Raising a lower bound one three-body moment at a time: 4 electrons in 4 orbitals of formic anhydride with its C4–O5 bond stretched to 2.95 Å

Formic anhydride (C₂H₂O₃, SMILES O=COC=O, with its heavy atoms numbered from the left), with its C4–O5 bond stretched from 1.18 to 2.95 Å. Bond lengths in Å: O3–C4 1.36. We keep 4 electrons in 4 localized RHF/6-31G orbitals, and freeze the other 34. Filled in the mean field: 1 = σ(O3–C4), 2 = sp(C4). Empty: 3 = p(C4), 4 = σ*(O3–C4).

Let a_p and b_p remove an up and a down electron from orbital p, and E_pq = a_p†a_q + b_p†b_q. Then H = Σ h_pq E_pq + ½ Σ (pq|rs) (E_pq E_rs − δ_qr E_ps) is defined by these rounded integrals, with h_pq = h_qp and (pq|rs) = (qp|rs) = (rs|pq). Any others are set to zero. That can drop small repulsion integrals, apart from their mean field, which we add to h. With that and the rounding, this H is only a model of the active space. Energies are in millihartree.
h11 = −2794, h22 = −1965, h33 = −1838, h44 = −1620, h12 = −137, h14 = 45, h24 = 97
(11|11) = 850, (11|22) = 413, (11|33) = 491, (11|44) = 696, (22|22) = 659, (22|33) = 530, (22|44) = 487, (33|33) = 582, (33|44) = 531, (44|44) = 663
(12|12) = 14, (13|13) = 17, (14|14) = 172, (23|23) = 72, (24|24) = 46, (34|34) = 35
(11|12) = 6, (11|14) = 119, (11|24) = −64, (22|12) = 13, (22|14) = −92, (22|24) = 13, (33|12) = 11, (33|14) = −66, (33|24) = −9, (44|12) = 6, (44|14) = 25, (44|24) = −35
(12|14) = −19, (12|24) = −20, (13|23) = 15, (13|34) = −16, (14|24) = −14, (23|34) = −21

E₀ is the lowest energy of this finite-basis H for N↑ = 2 up and N↓ = 2 down electrons. Write u_p = a_p†a_p and d_p = b_p†b_p for the occupations. ⟨H⟩ is linear in the moments, the expectation values of normal-ordered products, which make up the reduced density matrices (RDMs). As H is real, we can take the state to be real, so that a product and its adjoint have the same moment. We also average every state over exchanging up and down, so that ⟨d1⟩ = ⟨u1⟩ and so on. Minimizing ⟨H⟩ over all values of the moments that meet a chosen set of necessary conditions is a semidefinite program, and gives a lower bound (the variational 2-RDM method, or bootstrap).

The N-representability conditions that we impose are:
- Sum rules: ⟨(N↑ − 2)X⟩ = ⟨(N↓ − 2)X⟩ = 0, where X is 1, a_p†a_q or b_p†b_q.
- Products of occupations have the moments of some probability distribution over determinants. Any other moment has the box bounds ±0.5.
- The square O†O has ⟨O†O⟩ ≥ 0 for every real combination O of the operators in a chosen basis, so that their moment matrix ⟨A†B⟩ is positive semidefinite. It has a block for each way of changing N↑ and N↓, up to exchanging them: a†a (with b†b and 1), a†b, aa, ba, a†a†, a†b†, a and a†. Complete blocks give the P (pair), Q (hole pair) and G (particle–hole) conditions.

This H is small enough to diagonalize, so we do that first. To make a trial state, we take the main kets of the exact lowest state, and optimize and round their amplitudes. This trial state, which we don't normalize, gives an upper bound. In its kets, pq creates the singlet pair a_p†b_q† + a_q†b_p†, and pp creates a_p†b_p†.
ψ = 100|11 22⟩ − 14|11 33⟩ − 7|22 44⟩ − 3|11 44⟩ − |12 44⟩
Its energy is U ≈ −6409.114, and its correlation energy, counted from its first ket, is 24. The orbitals hold 1.99, 1.96, 0.04 and 0.01 electrons. By the gap we mean U minus the lower bound, and by a gain or loss a rise or fall of the lower bound.

Let T be a product that moves one or two electrons, and let Π project on a pattern of occupations of some spin orbitals that T leaves alone, its spectators. The Cauchy–Schwarz inequality gives |⟨ΠT⟩| ≤ √(⟨ΠT†T⟩⟨ΠTT†⟩), which is the condition from a 2×2 moment matrix. For T = a1†a2, say, T†T = u2(1 − u1) and TT† = u1(1 − u2). So the right side has the probabilities of the determinants that ΠT acts on and leads to, and our distribution gives both. With one spectator for a T that moves two electrons, or two for a T that moves one, the left sides for all the patterns share a single new three-body moment z: the average of T times the spectators' occupations. Each confines z to an interval, and if the intervals don't meet, the minimizer is ruled out.

We start with these operators in the basis:
Complete blocks: a†a†, a†b†
The bound is then −6553.2.

At each step we add one three-body moment with its inequalities. A candidate's conflict is the highest lower end of its intervals minus the lowest upper end, which is never positive in a true state. We work it out for every new moment whose patterns can all occur. Where it is positive, we shortlist the moments with the largest conflicts, the best by a cheap score that uses ψ, and a few at random. We try each candidate by solving again, and keep the best. Those that we show or work through are picked afterwards: the winner, and a random sample of the others. Choices are made before rounding, and ties or very near ties are broken arbitrarily. Gains, losses and computed bounds follow from the rounded gaps, so a very small gain or loss shows as zero. Moments, matrix entries, weights and other diagnostics are each rounded from unrounded values, so they can disagree in the last digits, or show as zero when small. Numbers are computed in floating point unless they are called proved. Proved bounds are rounded outwards, and the windows between them come from the printed numbers, as do percentages. By the minimizer we mean the optimal moments, taken near their analytic centre if they aren't unique.

Step 1. The gap is 144.1. We try 16 candidates, and show 9.
The off-diagonal moments that lower the minimizer's energy most, relative to ψ, are ⟨d4a2†a4⟩ = 0.33 (0.00 in ψ; coefficient −140 in ⟨H⟩, counting every term with this moment), ⟨a1†a2⟩ = 0.08 (0.00 in ψ; coefficient −548 in ⟨H⟩), ⟨a3†b3†b4a4⟩ = −0.5 (0.00 in ψ; coefficient 70 in ⟨H⟩) and ⟨a3†b4†b3a4⟩ = −0.5 (0.00 in ψ; coefficient 70 in ⟨H⟩).
The minimizer's likeliest determinants, leaving out mirror images, have these probabilities (and in ψ): u1u2d1d2 0.49 (0.98), u1u2d1d3 0.22 (0.0000), u1u3d1d3 0.021 (0.019), u1u2d2d3 0.0085 (0.0000), u1u4d2d3 0.0084 (0.0000), u2u3d3d4 0.0068 (0.0000), u1u3d2d3 0.0031 (0.0000).
(a) Take T = a2†b3†b4a3 and z = ⟨u4T⟩. The minimizer has ⟨T⟩ = 0.37 (0.00 in ψ; coefficient −84 in ⟨H⟩).
For u4 = 1, |z| ≤ √(0 × 0.00029) = 0.00.
For u4 = 0, |⟨T⟩ − z| ≤ √(0 × 0.22) = 0.00, so 0.37 ≤ z ≤ 0.37.
The conflict is 0.37, and adding z gains 31.3.
(b) Take T = a3†b4†b3a4 and z = ⟨u1T⟩. The minimizer has ⟨T⟩ = −0.50 (0.00 in ψ; coefficient 70 in ⟨H⟩).
For u1 = 1, |z| ≤ √(0.0084 × 0) = 0.00.
For u1 = 0, |⟨T⟩ − z| ≤ √(0.00029 × 0.0087) = 0.00, so −0.50 ≤ z ≤ −0.50.
The conflict is 0.50, and adding z gains 39.1.
Other candidates:
T | spectators | conflict | gain
a2†a4 | u1, d3 | 0.36 | 29.0
a2†a4 | u1, d4 | 0.33 | 36.3
a2†a4 | u3, d4 | 0.33 | 36.3
a2†a4 | d2, d4 | 0.33 | 37.2
a3†b3†b4a4 | u1 | 0.50 | 8.0
a3†b3†b4a4 | u2 | 0.50 | 8.0
a2†b4†b3a3 | d2 | 0.080 | 1.3
We keep T = a3†b4†b3a4 with spectator u1.

Step 2. The gap is 105.0. We try 17 candidates, and show 8.
(a) Take T = a2†a4 and z = ⟨u3d4T⟩. The minimizer has ⟨T⟩ = 0.05 (0.00 in ψ; coefficient 388 in ⟨H⟩), ⟨u3T⟩ = −0.01 (0.000 in ψ; coefficient 48 in ⟨H⟩) and ⟨d4T⟩ = 0.25 (0.00 in ψ; coefficient −140 in ⟨H⟩).
For u3 = 1 and d4 = 1, |z| ≤ √(0 × 0.013) = 0.00.
For u3 = 1 and d4 = 0, |⟨u3T⟩ − z| ≤ √(0.0077 × 0.016) = 0.01, so −0.02 ≤ z ≤ 0.00.
For u3 = 0 and d4 = 1, |⟨d4T⟩ − z| ≤ √(0 × 0) = 0.00, so 0.25 ≤ z ≤ 0.25.
For u3 = 0 and d4 = 0, |⟨T⟩ − ⟨u3T⟩ − ⟨d4T⟩ + z| ≤ √(0.0048 × 0.73) = 0.06, so 0.13 ≤ z ≤ 0.25.
The conflict is 0.25, and adding z gains 25.7.
(b) Take T = a2†a4 and z = ⟨d1d4T⟩. The minimizer has ⟨T⟩ = 0.05 (0.00 in ψ; coefficient 388 in ⟨H⟩), ⟨d1T⟩ = 0.05 (0.00 in ψ; coefficient −256 in ⟨H⟩) and ⟨d4T⟩ = 0.25 (0.00 in ψ; coefficient −140 in ⟨H⟩).
For d1 = 1 and d4 = 1, |z| ≤ √(0 × 0.0048) = 0.00.
For d1 = 1 and d4 = 0, |⟨d1T⟩ − z| ≤ √(0 × 0.73) = 0.00, so 0.05 ≤ z ≤ 0.05.
For d1 = 0 and d4 = 1, |⟨d4T⟩ − z| ≤ √(0 × 0.0078) = 0.00, so 0.25 ≤ z ≤ 0.25.
For d1 = 0 and d4 = 0, |⟨T⟩ − ⟨d1T⟩ − ⟨d4T⟩ + z| ≤ √(0.013 × 0.014) = 0.01, so 0.24 ≤ z ≤ 0.26.
The conflict is 0.25, and adding z gains 26.4.
Other candidates:
T | spectators | conflict | gain
a2†a4 | u1, d3 | 0.27 | 19.5
a2†a4 | d1, d3 | 0.26 | 19.8
a2†b3†b4a3 | u4 | 0.29 | 20.9
a3†b3†b4a4 | u1 | 0.50 | 10.1
a3†b3†b4a4 | u2 | 0.50 | 10.1
a1†b4†b3a3 | d1 | 0.037 | 2.8
We keep T = a2†a4 with spectators d1 and d4.

Step 3. The gap is 78.6. We try 14 candidates, and show 7.
Off the diagonal, the energy is lowered most by ⟨a3†b3†b4a4⟩ = −0.5 (0.00 in ψ; coefficient 70 in ⟨H⟩), ⟨a1†b1†b4a4⟩ = −0.12 (−0.07 in ψ; coefficient 344 in ⟨H⟩), ⟨a2†b3†b4a3⟩ = 0.21 (0.00 in ψ; coefficient −84 in ⟨H⟩) and ⟨d3a1†a4⟩ = 0.06 (0.00 in ψ; coefficient −264 in ⟨H⟩).
(a) Take T = a1†b1†b4a4 and z = ⟨u2T⟩. The minimizer has ⟨T⟩ = −0.120 (−0.07 in ψ; coefficient 344 in ⟨H⟩).
For u2 = 1, |z| ≤ √(0 × 0.89) = 0.000.
For u2 = 0, |⟨T⟩ − z| ≤ √(0.0013 × 0.077) = 0.010, so −0.130 ≤ z ≤ −0.110.
The conflict is 0.110, and adding z gains 5.0.
(b) Take T = a2†b4†b3a3 and z = ⟨d1T⟩. The minimizer has ⟨T⟩ = 0.123 (0.00 in ψ; coefficient −84 in ⟨H⟩).
For d1 = 1, |z| ≤ √(0.030 × 0) = 0.000.
For d1 = 0, |⟨T⟩ − z| ≤ √(0.0054 × 0) = 0.000, so 0.123 ≤ z ≤ 0.123.
The conflict is 0.123, and adding z gains 4.9.
Other candidates:
T | spectators | conflict | gain
a2†a4 | u1, d2 | 0.016 | 1.2
a1†b1†b4a4 | u3 | 0.11 | 5.0
a2†b3†b4a3 | u1 | 0.20 | 7.3
a3†b3†b4a4 | u1 | 0.50 | 23.6
a2†b4†b3a3 | u4 | 0.12 | 4.9
We keep T = a3†b3†b4a4 with spectator u1.

Step 4. The gap is 55.0. We try 15 candidates, and show 7.
The minimizer's likeliest determinants, leaving out mirror images, have these probabilities (and in ψ): u1u2d1d2 0.82 (0.98), u1u3d1d3 0.066 (0.019), u1u2d1d3 0.037 (0.0000), u1u2d2d3 0.0075 (0.0000), u2u3d3d4 0.0068 (0.0000), u3u4d3d4 0.0022 (0.0000), u2u3d2d3 0.0021 (0.0000).
Take T = a1†a4 and z = ⟨d3d4T⟩. The minimizer has ⟨T⟩ = −0.037 (0.00 in ψ; coefficient 180 in ⟨H⟩), ⟨d3T⟩ = 0.051 (0.00 in ψ; coefficient −264 in ⟨H⟩) and ⟨d4T⟩ = −0.079 (0.00 in ψ; coefficient 100 in ⟨H⟩).
For d3 = 1 and d4 = 1, |z| ≤ √(0.0022 × 0.00057) = 0.001.
For d3 = 1 and d4 = 0, |⟨d3T⟩ − z| ≤ √(0.0068 × 0.111) = 0.027, so 0.024 ≤ z ≤ 0.078.
For d3 = 0 and d4 = 1, |⟨d4T⟩ − z| ≤ √(0.000012 × 0.00011) = 0.000, so −0.079 ≤ z ≤ −0.079.
For d3 = 0 and d4 = 0, |⟨T⟩ − ⟨d3T⟩ − ⟨d4T⟩ + z| ≤ √(0.00057 × 0.86) = 0.022, so −0.013 ≤ z ≤ 0.031.
The conflict is 0.103, and adding z gains 10.0.
Other candidates:
T | spectators | conflict | gain
a1†a4 | d2, d4 | 0.078 | 9.8
a1†b1†b4a4 | u2 | 0.11 | 5.9
a2†b2†b4a4 | u1 | 0.14 | 5.1
a2†b3†b4a3 | u4 | 0.18 | 5.4
a2†b4†b3a3 | u4 | 0.15 | 5.3
a2†b4†b3a3 | d2 | 0.15 | 5.3
We keep T = a1†a4 with spectators d3 and d4.

Step 5. The gap is 45.0. We try 14 candidates, and show 8.
Off the diagonal, the energy is lowered most by ⟨a1†b1†b4a4⟩ = −0.15 (−0.07 in ψ; coefficient 344 in ⟨H⟩), ⟨a1†a2⟩ = 0.031 (0.001 in ψ; coefficient −548 in ⟨H⟩), ⟨a2†b3†b4a3⟩ = 0.18 (0.00 in ψ; coefficient −84 in ⟨H⟩) and ⟨a2†b4†b3a3⟩ = 0.15 (0.00 in ψ; coefficient −84 in ⟨H⟩).
Take T = a1†b1†b4a4 and z = ⟨u2T⟩. The minimizer has ⟨T⟩ = −0.149 (−0.07 in ψ; coefficient 344 in ⟨H⟩).
For u2 = 1, |z| ≤ √(0.000027 × 0.88) = 0.005.
For u2 = 0, |⟨T⟩ − z| ≤ √(0.0011 × 0.10) = 0.010, so −0.159 ≤ z ≤ −0.139.
The conflict is 0.134, and adding z gains 11.9.
Other candidates:
T | spectators | conflict | gain
a1†a4 | d2, d3 | 0.0043 | 0.4
a1†b1†b4a4 | u3 | 0.13 | 11.9
a2†b2†b4a4 | u1 | 0.13 | 4.7
a2†b2†b4a4 | u3 | 0.13 | 4.7
a2†b3†b4a3 | u1 | 0.18 | 5.9
a2†b3†b4a3 | d2 | 0.18 | 5.9
a2†b4†b3a3 | d1 | 0.15 | 5.8
We keep T = a1†b1†b4a4 with spectator u2.

Step 6. The gap is 33.1. We try 15 candidates, and show 10.
(a) Take T = a1†a2 and z = ⟨d3d4T⟩. The minimizer has ⟨T⟩ = 0.0161 (0.001 in ψ; coefficient −548 in ⟨H⟩), ⟨d3T⟩ = 0.0192 (0.000 in ψ; coefficient 44 in ⟨H⟩) and ⟨d4T⟩ = 0.0043 (0.0010 in ψ; coefficient 24 in ⟨H⟩).
For d3 = 1 and d4 = 1, |z| ≤ √(0 × 0.00022) = 0.0000.
For d3 = 1 and d4 = 0, |⟨d3T⟩ − z| ≤ √(0.00323 × 0.0605) = 0.0140, so 0.0052 ≤ z ≤ 0.0332.
For d3 = 0 and d4 = 1, |⟨d4T⟩ − z| ≤ √(0.0063 × 0.00116) = 0.0027, so 0.0016 ≤ z ≤ 0.0070.
For d3 = 0 and d4 = 0, |⟨T⟩ − ⟨d3T⟩ − ⟨d4T⟩ + z| ≤ √(0 × 0.029) = 0.0000, so 0.0074 ≤ z ≤ 0.0074.
The conflict is 0.0074, and adding z gains 0.5.
(b) Take T = a2†b4†b3a3 and z = ⟨d2T⟩. The minimizer has ⟨T⟩ = 0.183 (0.00 in ψ; coefficient −84 in ⟨H⟩).
For d2 = 1, |z| ≤ √(0.0032 × 0.0063) = 0.004.
For d2 = 0, |⟨T⟩ − z| ≤ √(0.057 × 0.00013) = 0.003, so 0.180 ≤ z ≤ 0.186.
The conflict is 0.176, and adding z gains 6.8.
Other candidates:
T | spectators | conflict | gain
a1†a2 | u3, d3 | 0.0053 | 0.3
a1†a2 | u4, d2 | 0.0034 | 0.1
a2†b2†b4a4 | u3 | 0.13 | 4.2
a2†b3†b4a3 | u1 | 0.14 | 3.4
a2†b3†b4a3 | u4 | 0.14 | 3.4
a2†b3†b4a3 | d2 | 0.14 | 3.4
a2†b4†b3a3 | u1 | 0.18 | 7.0
a2†b4†b3a3 | d1 | 0.18 | 6.8
We keep T = a2†b4†b3a3 with spectator u1.

Step 7. The gap is 26.06. We try 15 candidates, and show 8.
Off the diagonal, the energy is lowered most by ⟨a2†b3†b4a3⟩ = 0.18 (0.00 in ψ; coefficient −84 in ⟨H⟩), ⟨a1†a2⟩ = 0.021 (0.001 in ψ; coefficient −548 in ⟨H⟩), ⟨a2†b2†b4a4⟩ = −0.15 (−0.03 in ψ; coefficient 92 in ⟨H⟩) and ⟨a2†b4†b2a4⟩ = −0.10 (0.00 in ψ; coefficient 92 in ⟨H⟩).
The minimizer's likeliest determinants, leaving out mirror images, have these probabilities (and in ψ): u1u2d1d2 0.83 (0.98), u1u3d1d3 0.051 (0.019), u1u2d1d3 0.049 (0.0000), u2u4d2d4 0.0060 (0.0048), u1u3d2d3 0.0046 (0.0000), u3u4d3d4 0.0028 (0.0000), u1u2d1d4 0.0012 (0.0000).
(a) Take T = a2†b3†b4a3 and z = ⟨d1T⟩. The minimizer has ⟨T⟩ = 0.184 (0.00 in ψ; coefficient −84 in ⟨H⟩).
For d1 = 1, |z| ≤ √(0 × 0.049) = 0.000.
For d1 = 0, |⟨T⟩ − z| ≤ √(0 × 0) = 0.000, so 0.184 ≤ z ≤ 0.184.
The conflict is 0.184, and adding z gains 5.45.
(b) Take T = a2†b4†b2a4 and z = ⟨u1T⟩. The minimizer has ⟨T⟩ = −0.105 (0.00 in ψ; coefficient 92 in ⟨H⟩).
For u1 = 1, |z| ≤ √(0.0012 × 0.0015) = 0.001.
For u1 = 0, |⟨T⟩ − z| ≤ √(0.00034 × 0.000042) = 0.000, so −0.105 ≤ z ≤ −0.105.
The conflict is 0.104, and adding z gains 6.60.
Other candidates:
T | spectators | conflict | gain
a1†b2†b4a2 | d1 | 0.0041 | 0.07
a1†b2†b4a4 | d1 | 0.085 | 4.79
a2†b2†b4a4 | u3 | 0.14 | 4.89
a2†b3†b4a3 | u1 | 0.18 | 5.45
a2†b3†b4a3 | d2 | 0.18 | 5.45
a1†b4†b2a2 | u4 | 0.0054 | 0.84
We keep T = a2†b4†b2a4 with spectator u1.

Step 8. The gap is 19.46. We try 14 candidates, and show 8.
(a) Take T = a1†b3†b4a3 and z = ⟨d1T⟩. The minimizer has ⟨T⟩ = 0.078 (0.00 in ψ; coefficient −64 in ⟨H⟩).
For d1 = 1, |z| ≤ √(0 × 0.013) = 0.000.
For d1 = 0, |⟨T⟩ − z| ≤ √(0 × 0) = 0.000, so 0.078 ≤ z ≤ 0.078.
The conflict is 0.078, and adding z gains 1.51.
(b) Take T = a2†b3†b4a3 and z = ⟨u1T⟩. The minimizer has ⟨T⟩ = 0.114 (0.00 in ψ; coefficient −84 in ⟨H⟩).
For u1 = 1, |z| ≤ √(0 × 0.013) = 0.000.
For u1 = 0, |⟨T⟩ − z| ≤ √(0 × 0) = 0.000, so 0.114 ≤ z ≤ 0.114.
The conflict is 0.114, and adding z gains 3.73.
Other candidates:
T | spectators | conflict | gain
a1†a2 | u3, d2 | 0.0015 | 0.02
a1†b2†b4a4 | d1 | 0.066 | 2.83
a1†b3†b1a3 | u2 | 0.0033 | 0.21
a1†b3†b4a3 | u2 | 0.078 | 1.51
a2†b3†b4a3 | u4 | 0.11 | 3.73
a2†b3†b4a3 | d2 | 0.11 | 3.73
We keep T = a2†b3†b4a3 with spectator u1.

Step 9. The gap is 15.73. We try 15 candidates, and show 6.
Off the diagonal, the energy is lowered most by ⟨d1a1†a4⟩ = −0.019 (0.000 in ψ; coefficient 476 in ⟨H⟩), ⟨a2†b2†b4a4⟩ = −0.12 (−0.03 in ψ; coefficient 92 in ⟨H⟩), ⟨a1†b1†b4a4⟩ = −0.092 (−0.068 in ψ; coefficient 344 in ⟨H⟩) and ⟨a2†a4⟩ = −0.016 (0.000 in ψ; coefficient 388 in ⟨H⟩).
(a) Take T = a1†b2†b4a4 and z = ⟨u2T⟩. The minimizer has ⟨T⟩ = 0.069 (0.01 in ψ; coefficient −56 in ⟨H⟩).
For u2 = 1, |z| ≤ √(0 × 0.94) = 0.000.
For u2 = 0, |⟨T⟩ − z| ≤ √(0.0021 × 0.0028) = 0.002, so 0.067 ≤ z ≤ 0.071.
The conflict is 0.067, and adding z gains 1.04.
(b) Take T = a2†b2†b4a4 and z = ⟨u3T⟩. The minimizer has ⟨T⟩ = −0.121 (−0.03 in ψ; coefficient 92 in ⟨H⟩).
For u3 = 1, |z| ≤ √(0.0021 × 0) = 0.000.
For u3 = 0, |⟨T⟩ − z| ≤ √(0.000054 × 0.94) = 0.007, so −0.128 ≤ z ≤ −0.114.
The conflict is 0.114, and adding z gains 3.79.
Other candidates:
T | spectators | conflict | gain
a1†a4 | u3, d4 | 0.0055 | 0.49
a1†b2†b4a4 | d3 | 0.066 | 2.76
a1†b3†b4a3 | d1 | 0.083 | 4.26
a1†b4†b3a3 | d1 | 0.029 | 0.93
We keep T = a1†b3†b4a3 with spectator d1.

Step 10. The gap is 11.47. We try 14 candidates, and show 7.
The minimizer's likeliest determinants, leaving out mirror images, have these probabilities (and in ψ): u1u2d1d2 0.94 (0.98), u1u3d1d3 0.039 (0.019), u2u4d2d4 0.0058 (0.0048), u1u3d2d3 0.0029 (0.0000), u1u2d1d3 0.0029 (0.0000), u3u4d3d4 0.0022 (0.0000), u1u2d1d4 0.0005 (0.0000).
(a) Take T = a2†b2†b4a4 and z = ⟨u1T⟩. The minimizer has ⟨T⟩ = −0.124 (−0.03 in ψ; coefficient 92 in ⟨H⟩).
For u1 = 1, |z| ≤ √(0.000062 × 0.94) = 0.008.
For u1 = 0, |⟨T⟩ − z| ≤ √(0.0022 × 0.0000019) = 0.000, so −0.124 ≤ z ≤ −0.124.
The conflict is 0.116, and adding z gains 3.76.
(b) Take T = a1†b4†b3a3 and z = ⟨d2T⟩. The minimizer has ⟨T⟩ = 0.031 (0.000 in ψ; coefficient −64 in ⟨H⟩).
For d2 = 1, |z| ≤ √(0.0000019 × 0.00021) = 0.000.
For d2 = 0, |⟨T⟩ − z| ≤ √(0.0033 × 0.00052) = 0.001, so 0.030 ≤ z ≤ 0.032.
The conflict is 0.030, and adding z gains 0.93.
Other candidates:
T | spectators | conflict | gain
a2†a4 | u1, d2 | 0.0087 | 0.62
a1†b1†b3a3 | u2 | 0.026 | 0.27
a1†b2†b4a4 | u3 | 0.063 | 0.86
a2†b2†b4a4 | u3 | 0.12 | 3.76
a1†b4†b3a3 | d1 | 0.029 | 0.93
We keep T = a2†b2†b4a4 with spectator u1.

Step 11. The gap is 7.71. We try 15 candidates, and show 9.
(a) Take T = a1†b2†b4a4 and z = ⟨d1T⟩. The minimizer has ⟨T⟩ = 0.058 (0.01 in ψ; coefficient −56 in ⟨H⟩).
For d1 = 1, |z| ≤ √(0 × 0.96) = 0.000.
For d1 = 0, |⟨T⟩ − z| ≤ √(0.0016 × 0.0021) = 0.002, so 0.056 ≤ z ≤ 0.060.
The conflict is 0.056, and adding z gains 1.68.
(b) Take T = a1†b4†b2a4 and z = ⟨d1T⟩. The minimizer has ⟨T⟩ = 0.0041 (0.000 in ψ; coefficient −56 in ⟨H⟩).
For d1 = 1, |z| ≤ √(0.00028 × 0.00059) = 0.0004.
For d1 = 0, |⟨T⟩ − z| ≤ √(0.0000012 × 0.00028) = 0.0000, so 0.0041 ≤ z ≤ 0.0041.
The conflict is 0.0037, and adding z gains 0.27.
Other candidates:
T | spectators | conflict | gain
a1†a2 | u3, d2 | 0.0056 | 0.64
a1†a2 | u4, d4 | 0.0023 | 0.15
a1†a4 | u2, d3 | 0.0085 | 0.44
a1†a4 | u3, d3 | 0.0085 | 0.44
a1†b2†b4a4 | d3 | 0.057 | 1.68
a1†b4†b3a3 | u4 | 0.029 | 0.86
a1†b4†b3a3 | d1 | 0.028 | 0.84
We keep T = a1†b2†b4a4 with spectator d1.

Step 12. The gap is 6.03. We try 13 candidates, and show 8.
(a) Take T = a1†a2 and z = ⟨u4d3T⟩. The minimizer has ⟨T⟩ = 0.0048 (0.001 in ψ; coefficient −548 in ⟨H⟩), ⟨u4T⟩ = −0.0011 (0.0010 in ψ; coefficient 80 in ⟨H⟩) and ⟨d3T⟩ = −0.0002 (0.00000 in ψ; coefficient 44 in ⟨H⟩).
For u4 = 1 and d3 = 1, |z| ≤ √(0.000014 × 0.00076) = 0.0001.
For u4 = 1 and d3 = 0, |⟨u4T⟩ − z| ≤ √(0.0063 × 0.00152) = 0.0031, so −0.0042 ≤ z ≤ 0.0020.
For u4 = 0 and d3 = 1, |⟨d3T⟩ − z| ≤ √(0.00133 × 0.0250) = 0.0058, so −0.0060 ≤ z ≤ 0.0056.
For u4 = 0 and d3 = 0, |⟨T⟩ − ⟨u4T⟩ − ⟨d3T⟩ + z| ≤ √(0.00000017 × 0.0016) = 0.0000, so −0.0061 ≤ z ≤ −0.0061.
The conflict is 0.0060, and adding z gains 0.64.
(b) Take T = a1†b4†b3a3 and z = ⟨u2T⟩. The minimizer has ⟨T⟩ = 0.028 (0.000 in ψ; coefficient −64 in ⟨H⟩).
For u2 = 1, |z| ≤ √(0.0013 × 0.00074) = 0.001.
For u2 = 0, |⟨T⟩ − z| ≤ √(0.00013 × 0.0010) = 0.000, so 0.028 ≤ z ≤ 0.028.
The conflict is 0.027, and adding z gains 0.80.
Other candidates:
T | spectators | conflict | gain
a1†a2 | u3, d2 | 0.0048 | 0.40
a1†a2 | u3, d3 | 0.0060 | 0.64
a1†a2 | u4, d2 | 0.0048 | 0.40
a1†a2 | d1, d3 | 0.0038 | 0.39
a1†a4 | u3, d3 | 0.0057 | 0.30
a1†b2†b4a4 | u3 | 0.024 | 0.03
We keep T = a1†b4†b3a3 with spectator u2.

With 12 three-body moments, the bound is −6414.34 and the gap is 5.23. We stop here to keep the program small. This is what each of the earlier moments is now worth:
T | spectators | gain when added | loss if removed now
a3†b4†b3a4 | u1 | 39.1 | 35.0
a2†a4 | d1, d4 | 26.4 | 10.60
a3†b3†b4a4 | u1 | 23.6 | 28.7
a1†a4 | d3, d4 | 10.0 | 19.45
a1†b1†b4a4 | u2 | 11.9 | 9.89
a2†b4†b3a3 | u1 | 7.0 | 13.31
a2†b4†b2a4 | u1 | 6.60 | 2.97
a2†b3†b4a3 | u1 | 3.73 | 7.35
a1†b3†b4a3 | d1 | 4.26 | 4.46
a2†b2†b4a4 | u1 | 3.76 | 2.57
a1†b2†b4a4 | d1 | 1.68 | 1.62
Adding all the 228 other such moments whose patterns can all occur would leave a gap of 1.955.
For comparison, complete P, Q and G conditions with our distribution over determinants but none of these inequalities would leave a gap of 1.677. Adding the T1 and T2 conditions as well, ⟨O†O + OO†⟩ ≥ 0 for every cubic O, would leave 0.754.

The sum-of-squares certificate for the conditions that we chose, rounded to rational numbers and verified in exact arithmetic, proves E₀ ≥ −6414.35.

With the trial state, we have proved −6414.35 ≤ E₀ ≤ −6409.11, a window of 5.24, or 22% of ψ's correlation energy. Our earlier diagonalization gave E₀ ≈ −6409.87, so the lower bound is off by 4.48 and the upper by 0.76.